Ground state of 6 particles with the Coulomb repulsion 1/r on an oblate spheroid

6 identical classical particles lie on the spheroid ρ² + (z/0.5)² = 1 (ρ is the distance from the z axis). Each of the 15 pairs adds v = 1/r, with r the straight-line distance. Enclose the lowest energy E₀ over all configurations.

Bounds are rounded outwards (lower ones down, upper ones up). Gaps come from the printed bounds.

The tangent in r² at r = 1.55 gives v ≥ 0.96774 − 0.13427r² (rounded outwards). All points lie in a ball of squared radius 1, so Σ_pairs r² ≤ 36, and E₀ ≥ 9.68. A regular 6-gon at ρ = 1 has the distances 1, 1.732, 2. Unrounded, they give v = 1.000000, 0.5773503, 0.5000000, so E₀ ≤ 10.96411.

The best of 600 numerical descents (point group D6h), with its particles grouped by place on the meridian, and with distances and energies from the unrounded positions:
particles | ρ | z | azimuths φ (°) | nearest r | Σv within
6 | 1 | 0 | 0 60 120 180 240 300 | 1 | 10.964102
The total, verified and rounded up, gives E₀ ≤ 10.96411.

Let K(x, x′) = Σ_m K_m(s, s′) cos m(φ − φ′), s being the place on the meridian. If each K_m is a positive semidefinite form in a few functions of s, then Σ_ij K, with i = j included, is a sum of squares. Subtracting it and sharing the one-body terms among the pairs gives E₀ ≥ 15 min [v − 2K(x, x′) + W(x) + W(x′)] with W = −K(x, x)/5. With functions adapted to the trial configuration above, a semidefinite program picks K at sampled positions, and the minimum is then bounded rigorously on small cells that cover all positions. Its dual, the relaxed optimum, is a pair distribution that no configuration need have. The table gives its (uncertified) particle count and mean z. Gaps are relative to 6a|v′(a)| = 6.00, with a = 1.00 the median nearest distance.
functions for m = 0, 1, … | relaxed optimum | lower bound | gap | seconds
3 1 | 6 at ≈0 | 9.67 | 22% | 6.6
4 1 1 1 | 6 at ≈0 | 10.8691 | 1.6% | 7.2
5 3 2 1 1 | 6 at ≈0 | 10.96383 | 0.0047% | 8.3

A harmonic costs nothing on a thin ring where its own sum vanishes. On the trial's largest row, the unrounded angles give Σ_ij cos m(φ − φ′) = 0 for m = 1 to 4. Most of the best kernel's gap of 0.00028 is lost in passing from sampled positions to whole cells.

In all, 10.96383 ≤ E₀ ≤ 10.96411, a gap of 0.0047% against the tangent's 21%.